Classical spins with Dzyaloshinskii–Moriya terms on the diamond lattice, with J₁, D₁ and J₂

The infinite diamond lattice has sites (0,0,0), (1,1,1), repeated with periods (2,2,0), (2,0,2) and (0,2,2), with metric R² = x² + y² + z². Each site has a classical unit vector S in three dimensions, and each pair of class 1 has the energy J₁ S·S′ + D₁ n·(S×S′) and each pair of class 2 has the energy J₂ S·S′. For the separation (x, y, z) from S to S′, n is the shortest integer vector along it.

class | R² | example | pairs per site
1 | 3 | (0,0,0) to (1,1,1) | 2
2 | 8 | (0,0,0) to (2,2,0) | 6

Bound the ground-state energy per site, E₀, for (J₁, D₁, J₂) = (−5, 5, −1), (6, 1, 1), (2, −5, −3) and (−1, −4, −3).

Decimal bounds are rounded outwards (lower ones down, upper ones up). Gaps come from the printed bounds.

The Luttinger–Tisza method relaxes |S| = 1 on every site to ⟨|S|²⟩ = 1 on average. The energy is then a quadratic form in Fourier modes, so E₀ ≥ min λ(k), where λ is the lowest eigenvalue of Λ = ½ Σ M e^(ik·r), summed over the separations r from one sublattice to another, with M the matrix of a bond S·MS′. Here k·r = ux + vy + wz, and the sublattices are those of (0,0,0) and (1,1,1). The nonzero upper entries are
Λ(1x,1x) = Λ(1y,1y) = Λ(1z,1z) = Λ(2x,2x) = Λ(2y,2y) = Λ(2z,2z) = 2J₂(cos 2u cos 2v + cos 2u cos 2w + cos 2v cos 2w)
Λ(1x,2x) = Λ(1y,2y) = Λ(1z,2z) = 2J₁(cos u cos v cos w − i sin u sin v sin w)
Λ(1x,2y) = 2D₁(i cos u cos v sin w − sin u sin v cos w)
Λ(1x,2z) = −2D₁(i cos u sin v cos w − sin u cos v sin w)
Λ(1y,2x) = −2D₁(i cos u cos v sin w − sin u sin v cos w)
Λ(1y,2z) = −2D₁(cos u sin v sin w − i sin u cos v cos w)
Λ(1z,2x) = 2D₁(i cos u sin v cos w − sin u cos v sin w)
Λ(1z,2y) = 2D₁(cos u sin v sin w − i sin u cos v cos w)

Symmetric points of the zone, with some exact eigenvalues, are:
k₁ = (0°, 0°, 0°): 6J₂ − 2J₁ (×3), 2J₁ + 6J₂ (×3)
k₂ = (90°, 0°, 0°): −2D₁ − 2J₂ (×2), −2J₂ (×2), 2D₁ − 2J₂ (×2)
k₃ = (90°, 45°, 0°): −2D₁ − 2J₂ (×2), −2J₂ (×2), 2D₁ − 2J₂ (×2)
k₄ = (45°, 45°, 45°): −J₁, J₁, and four more

For (−5, 5, −1), the largest singular value of M is 10 in class 1 and 1 in class 2, so term by term E₀ ≥ −2·10 − 6·1 = −26.
In floating point, λ = −16, −8, −8, −10 at the symmetric points. The least found is −17.8953, at k = (21.9°, 0°, 0°). A grid of N steps along each reciprocal period misses at most B(2π/N)²/8, where B sums bounds on Λ's second derivatives in those phases. With B = 207/8, the grids N = 8, 64, 8192 (refined only where needed, in interval arithmetic) have the least λ = −17.8941, −17.8941, −17.89528, and so prove E₀ ≥ −19.9, −17.926, −17.8953, in 5 s.
Coplanar spins, optimized in the 8-site cell with periods (2,0,2), (0,2,2), (4,6,−6) (directions not listed), have energies per site, coupling by coupling, of (−7.74519, −5.91506, −3) and E ≤ −16.6602. Coplanar spins at azimuth k·r + φ on the site at r (one φ for each sublattice), with k = (0°, 0°, −21.9°), φ = (0°, 0°), all at polar angle 90° (as whenever none is given), turning right-handedly about (0,0,1) and averaged over a common phase, have energies (−9.27836, −3.72988, −4.88704) and E ≤ −17.8952. So −17.8953 ≤ E₀ ≤ −17.8952. Relative to the size of the upper bound, the gaps were 45% (terms) and 0.00056% (Luttinger–Tisza, all from the grid and rounding).

For (6, 1, 1), the largest singular value of M is √39 in class 1 and 1 in class 2, so term by term E₀ ≥ −2·√39 − 6·1 ≥ −18.49.
Here λ = −6, −4, −4, −6.2450 at the symmetric points. The least found is −7.9402, at k = (49.9°, 0°, 0°). With B = 18, the grids N = 8, 64, 8192 have the least λ = −7.8995, −7.9391, −7.94017, and so prove E₀ ≥ −9.3, −7.961, −7.9402, in 7 s.
Coplanar spins, optimized in the 8-site cell with periods (2,2,0), (2,−2,0), (0,0,8) (directions not listed), have energies (−8.48528, −1.41421, 2) and E ≤ −7.8994. Coplanar spins with k = (49.9°, 0°, 0°), φ = (0°, 180°), turning right-handedly about (1,0,0) and averaged over a common phase, have energies (−7.7295, −1.5298, 1.3192) and E ≤ −7.9401. So −7.9402 ≤ E₀ ≤ −7.9401. The gaps were 133% (terms) and 0.0013% (Luttinger–Tisza, all from the grid and rounding).

For (2, −5, −3), the largest singular value of M is √79 in class 1 and 3 in class 2, so term by term E₀ ≥ −2·√79 − 6·3 ≥ −35.78.
Here λ = −22, −4, −4, −8.8882 at the symmetric points. The least found is −22.9608, at k = (11.1°, 0°, 0°). With B = 81/2, the grids N = 8, 64, 8192 have the least λ = −22.4153, −22.9606, −22.9608, and so prove E₀ ≥ −25.6, −23.010, −22.9609, in 9 s.
Collinear spins with periods (2,2,0), (2,0,2), (0,2,2), pointing along [0,1,0] at (0,0,0); [0,−1,0] at (1,1,1), have energies (−4, 0, −18) and E = −22. Coplanar spins with k = (0°, 0°, −11.1°), φ = (0°, 180°), turning right-handedly about (0,0,1) and averaged over a common phase, have energies (−3.9252, −1.9252, −17.1104) and E ≤ −22.9608. So −22.9609 ≤ E₀ ≤ −22.9608. The gaps were 56% (terms) and 0.00044% (Luttinger–Tisza, all from the grid and rounding).

For (−1, −4, −3), the largest singular value of M is 7 in class 1 and 3 in class 2, so term by term E₀ ≥ −2·7 − 6·3 = −32.
Here λ = −20, −2, −2, −7 at the symmetric points. The least found is −20.6398, at k = (9.2°, 0°, 0°). With B = 297/8, the grids N = 8, 64, 8192 have the least λ = −20, −20.6381, −20.6398, and so prove E₀ ≥ −22.9, −20.683, −20.6399, in 10 s.
Parallel spins along (0,−1,0) have energies (−2, 0, −18) and E = −20. Coplanar spins with k = (9.2°, 0°, 0°), φ = (0°, 0°), turning right-handedly about (1,0,0) and averaged over a common phase, have energies (−1.9743, −1.2790, −17.3865) and E ≤ −20.6398. So −20.6399 ≤ E₀ ≤ −20.6398. The gaps were 55% (terms) and 0.00048% (Luttinger–Tisza, all from the grid and rounding).